He⁺ beside a point charge of −1 at a separation of 0.5: a two-sided bound from Temple's inequality, and the terms that raise the lower bound

An electron moves around two fixed point charges on the z axis: A, of charge 2, at z = −0.25, and B, of charge −1, at z = 0.25. Its distances are a from A and b from B. E is the ground-state energy. In atomic units, without the constant Coulomb energy between A and B,
  H = −∇²/2 + V, with V = 1/b − 2/a.
The task is to bound E from both sides, without a basis set. Proved bounds are rounded outwards at each step, starting from unrounded values. The window and the final percentages come from the printed energies, and a number after “at most” is rounded up.

Use the prolate spheroidal coordinates λ = 2(a + b) and μ = 2(a − b), and let p = λ² − μ², so that λ ≥ 1, −1 ≤ μ ≤ 1 and V = 12μ/p − 4λ/p. The lowest state is unique and has no nodes, so it is a function of λ and μ. With Δ = ∇²,
  |∇λ|² = 16(λ² − 1)/p, |∇μ|² = 16(1 − μ²)/p, ∇λ·∇μ = 0, Δλ = 32λ/p, Δμ = −32μ/p.

Let E₁ be the next level among states of this form, or the start of their continuum if there is none. On these states (H − E)(H − E₁) ≥ 0, as no level lies between. For a trial state with mean ⟨H⟩ < E₁ and variance σ² = ⟨H²⟩ − ⟨H⟩², that gives
  ⟨H⟩ − σ²/(E₁ − ⟨H⟩) ≤ E ≤ ⟨H⟩ (Temple's inequality).
E₁ may be replaced by a proved lower bound that is still above ⟨H⟩, but not by a variational estimate, which is too high. So first bound E₁ from below.

Leaving out the nonnegative term 1/b can only lower each level. What is left is K = −∇²/2 − 2/a. This is hydrogen-like, with levels −2/n², and among all states with this angular momentum about the axis there is one with n = 1 below those with n = 2. This proves E₁ ≥ −0.5.

So use E₁ ≥ −0.5. Now take ψ = P exp(−S). For any function g,
  H(g exp(−S)) = (Wg + ∇S·∇g − Δg/2) exp(−S), with W = V + ΔS/2 − |∇S|²/2.
The variance is the mean square of Hψ/ψ − ⟨H⟩, the deviation of the local energy. Each round shows how much of it lies in a few regions, but chooses its term by scanning a fixed list of 17 terms for P and 3 for S. A constant in a denominator is tried at two values, and the better is used. Terms are ranked by the lower bound that they give. The best term, one of the next four, the one with the lowest ⟨H⟩ and a few drawn at random are shortlisted and optimized more thoroughly, and the best of them is kept. A large variational calculation, which is no part of the proof, is done first to set the regions and the constants, to measure gains and to judge when to stop.
The tables below are only computed. Those of the shortlists use unrounded values, and leave out near-ties with the best. For each state that is kept, P is optimized again after S is rounded, and ⟨H⟩ and σ² are enclosed by quadrature with rigorous error bounds.

Start with S = 0.34λ + 0.67μ and P = 1. The local energy is
  W = −0.9248(λ² − 1)/p − 3.5912(1 − μ²)/p + 1.44λ/p + 1.28μ/p,
so its mean and variance follow from those of its terms, which are shown rounded:
  term | mean | covariances with the terms so far
  (λ² − 1)/p | 0.92391 | 0.015488
  (1 − μ²)/p | 0.07609 | −0.015488, 0.015488
  λ/p | 0.31413 | −0.022375, 0.022375, 0.062133
  μ/p | −0.05098 | 0.005325, −0.005325, −0.029195, 0.031064
Then ⟨H⟩ ≈ −0.7406 and σ² ≤ 0.0468. Temple's correction is at most 0.0468/0.240 ≤ 0.195, which proves −0.936 ≤ E ≤ −0.740.

Round 1. Of five regions, which may overlap, those with the most variance are:
  region | probability | share of σ² | mean deviation there
  a < 0.3 | 6% | 46% | −0.28
  b < 0.3 | 1% | 37% | 0.2
  μ > 0.4 | 9% | 38% | 0.20
With S = αλ + βμ, some shortlisted terms for P have these values of ∇S·∇g − Δg/2:
  g = λ²: (16 − 32αλ − 48λ² + 32αλ³)/p
  g = 1/λ: (16/λ³ + 16α/λ² − 16α)/p
  g = μ: (16β(1 − μ²) + 16μ)/p
  g = μ²: (−16 + 32βμ + 48μ² − 32βμ³)/p
With all the parameters optimized again for each shortlisted term:
  term | its coefficient | ⟨H⟩ | σ² | lower bound
  λ² in P | 0.0071 | −0.7385 | 0.0383 | −0.899
  1/λ in P | 0.044 | −0.7409 | 0.0423 | −0.916
  μ in P | −0.34 | −0.7386 | 0.0103 | −0.782
  μ² in P | −0.050 | −0.7388 | 0.0129 | −0.793
Keep μ in P, although 1/λ in P gives a lower ⟨H⟩. Rounded, S = 0.363λ + 0.37μ and P = 1 − 0.34μ.
Then ⟨H⟩ ≈ −0.73867 and σ² ≤ 0.0104. Temple's correction is at most 0.0104/0.238 ≤ 0.0437, which proves −0.7824 ≤ E ≤ −0.7386.

Round 2. Of five regions, which may overlap, those with the most variance are:
  region | probability | share of σ² | mean deviation there
  a < 0.3 | 7% | 33% | 0.01
  λ > 8.69 | 5% | 13% | −0.16
  μ < −0.94 | 8% | 12% | 0.03
With S = αλ + βμ, some shortlisted terms for P have these values of ∇S·∇g − Δg/2:
  g = 1/(2 + λ): (16α(1 − λ²)/(2 + λ)² + 16λ/(2 + λ)² + 16(1 − λ²)/(2 + λ)³)/p
  g = μ⁵: (80(3μ⁵ − 2μ³) + 80β(μ⁴ − μ⁶))/p
With all the parameters optimized again for each shortlisted term:
  term | its coefficient | ⟨H⟩ | σ² | lower bound
  1/λ in P | 0.062 | −0.74211 | 0.00267 | −0.7532
  1/(2 + λ) in P | 0.71 | −0.74271 | 0.00198 | −0.7509
  μ⁴ in S | no gain (meaning under about 1% of what is left to gain)
  μ⁵ in P | no gain
Keep 1/(2 + λ) in P. Rounded, S = 0.33λ + 0.356μ and P = 1 − 0.43μ + 0.69/(2 + λ).
Then ⟨H⟩ ≈ −0.742717 and σ² ≤ 0.00203. Temple's correction is at most 0.00203/0.242 ≤ 0.00839, which proves −0.75111 ≤ E ≤ −0.74271.

Round 3. Of five regions, which may overlap, those with the most variance are:
  region | probability | share of σ² | mean deviation there
  a < 0.3 | 7% | 22% | 0.006
  b < 0.3 | 1% | 17% | 0.04
  μ > 0.4 | 8% | 37% | −0.06
With S = αλ + βμ, some shortlisted terms for P have these values of ∇S·∇g − Δg/2:
  g = 1/(3 + λ − μ): (16(λ + μ)/(3 + λ − μ)² + 16α(1 − λ²)/(3 + λ − μ)² + 16β(1 − μ²)/(3 + λ − μ)² + 16(μ² − λ²)/(3 + λ − μ)³)/p
  g = λ: (16α(λ² − 1) − 16λ)/p
With all the parameters optimized again for each shortlisted term:
  term | its coefficient | ⟨H⟩ | σ² | lower bound
  1/(3 + λ − μ) in P | −0.68 | −0.743430 | 3.07×10⁻⁴ | −0.74469
  λ² in P | 0.0036 | −0.743207 | 9.63×10⁻⁴ | −0.74717
  λ in P | 0.056 | −0.743150 | 6.94×10⁻⁴ | −0.74600
  1/λ in P | 0.022 | −0.742700 | 0.00185 | −0.75034
Keep 1/(3 + λ − μ) in P. Rounded, S = 0.325λ + 0.376μ and P = 1 − 0.35μ + 1.14/(2 + λ) − 0.68/(3 + λ − μ).
Then ⟨H⟩ ≈ −0.743436 and σ² ≤ 3.09×10⁻⁴. Temple's correction is at most 3.09×10⁻⁴/0.243 ≤ 0.00128, which proves −0.74472 ≤ E ≤ −0.74343.

Round 4. Of five regions, which may overlap, those with the most variance are:
  region | probability | share of σ² | mean deviation there
  b < 0.3 | 1% | 34% | 0.058
  λ > 8.69 | 8% | 15% | −0.023
  μ > 0.4 | 8% | 24% | 0.002
With S = αλ + βμ, some shortlisted terms for P have these values of ∇S·∇g − Δg/2:
  g = μ²/λ: (−16/λ + 16μ²/λ³ + 16αμ²/λ² + 32βμ/λ + 48μ²/λ − 16αμ² − 32βμ³/λ)/p
  g = λμ²: (16λ(2μ² − 1) + 32βλ(μ − μ³) + 16αμ²(λ² − 1))/p
  g = 1/λ²: (48/λ⁴ + 32α/λ³ − 16/λ² − 32α/λ)/p
With all the parameters optimized again for each shortlisted term:
  term | its coefficient | ⟨H⟩ | σ² | lower bound
  μ²/λ in P | 0.0070 | −0.743422 | 2.65×10⁻⁴ | −0.74451
  μ² in P | −0.039 | −0.743474 | 9.97×10⁻⁵ | −0.74388
  λμ² in P | −0.0036 | −0.743441 | 2.26×10⁻⁴ | −0.74437
  1/λ² in P | −0.0020 | −0.743445 | 2.97×10⁻⁴ | −0.74466
  λ² in P | 0.0012 | −0.743511 | 1.80×10⁻⁴ | −0.74425
Keep μ² in P, although λ² in P gives a lower ⟨H⟩. Rounded, S = 0.324λ + 0.49μ and P = 1 − 0.228μ + 1.04/(2 + λ) − 0.52/(3 + λ − μ) − 0.039μ².
Then ⟨H⟩ ≈ −0.7434711 and σ² ≤ 1.01×10⁻⁴. Temple's correction is at most 1.01×10⁻⁴/0.243 ≤ 4.16×10⁻⁴, which proves −0.743888 ≤ E ≤ −0.743471.

Round 5. Of five regions, which may overlap, those with the most variance are:
  region | probability | share of σ² | mean deviation there
  a < 0.3 | 7% | 13% | −0.001
  λ > 8.69 | 8% | 38% | −0.021
  μ > 0.4 | 8% | 12% | within ±0.0005
With S = αλ + βμ, some shortlisted terms for P have these values of ∇S·∇g − Δg/2:
  g = λμ: (16αμ(λ² − 1) + 16βλ(1 − μ²))/p
  g = 1/(10 + λ): (16α(1 − λ²)/(10 + λ)² + 16λ/(10 + λ)² + 16(1 − λ²)/(10 + λ)³)/p
With all the parameters optimized again for each shortlisted term:
  term | its coefficient | ⟨H⟩ | σ² | lower bound
  μ⁴ in S | −0.00077 | −0.7434748 | 9.27×10⁻⁵ | −0.743856
  λμ in P | 0.0028 | −0.7434792 | 8.72×10⁻⁵ | −0.743838
  1/λ in P | −0.011 | −0.7435052 | 6.80×10⁻⁵ | −0.743784
  λ² in P | 0.00089 | −0.7435341 | 2.66×10⁻⁵ | −0.743643
  1/(10 + λ) in P | 3.5 | −0.7435175 | 5.50×10⁻⁵ | −0.743743
Keep λ² in P. Rounded, S = 0.332λ + 0.48μ and P = 1 − 0.237μ + 0.91/(2 + λ) − 0.466/(3 + λ − μ) − 0.0361μ² + 0.0009λ².
Then ⟨H⟩ ≈ −0.7435337 and σ² ≤ 2.74×10⁻⁵. Temple's correction is at most 2.74×10⁻⁵/0.243 ≤ 1.13×10⁻⁴, which proves −0.743647 ≤ E ≤ −0.743533.

Round 6. Of five regions, which may overlap, those with the most variance are:
  region | probability | share of σ² | mean deviation there
  b < 0.3 | 1% | 17% | 0.006
  λ > 8.69 | 8% | 15% | 0.0012
  μ > 0.4 | 8% | 32% | 0.004
With S = αλ + βμ, some shortlisted terms for P have these values of ∇S·∇g − Δg/2:
  g = μ³: (48(2μ³ − μ) + 48β(μ² − μ⁴))/p
With all the parameters optimized again for each shortlisted term:
  term | its coefficient | ⟨H⟩ | σ² | lower bound
  μ³ in P | −0.0049 | −0.74353811 | 5.58×10⁻⁶ | −0.7435610
  μ²/λ in P | 0.0031 | −0.74353272 | 1.58×10⁻⁵ | −0.7435976
  μ² in S | −0.010 | −0.74353678 | 1.43×10⁻⁵ | −0.7435954
  1/λ in P | −0.0013 | −0.74353517 | 2.61×10⁻⁵ | −0.743642
  μ³ in S | 0.0030 | −0.74353749 | 7.75×10⁻⁶ | −0.7435693
Keep μ³ in P. Rounded, S = 0.331λ + 0.56μ and P = 1 − 0.1528μ + 0.817/(2 + λ) − 0.306/(3 + λ − μ) − 0.0568μ² + 0.00085λ² − 0.0051μ³.
Then ⟨H⟩ ≈ −0.74353769 and σ² ≤ 5.75×10⁻⁶. Temple's correction is at most 5.75×10⁻⁶/0.243 ≤ 2.37×10⁻⁵, which proves −0.7435614 ≤ E ≤ −0.7435376.
Only six rounds were planned, so stop here.

The window is 2.4×10⁻⁵ wide, at most 3.3×10⁻⁵ of the binding energy below the continuum at 0. The large variational calculation gives E ≈ −0.7435419 and E₁ ≤ −0.145 (computed). So 82% of the window lies below E, and a better bound on E₁ could cut Temple's correction by at most 60%.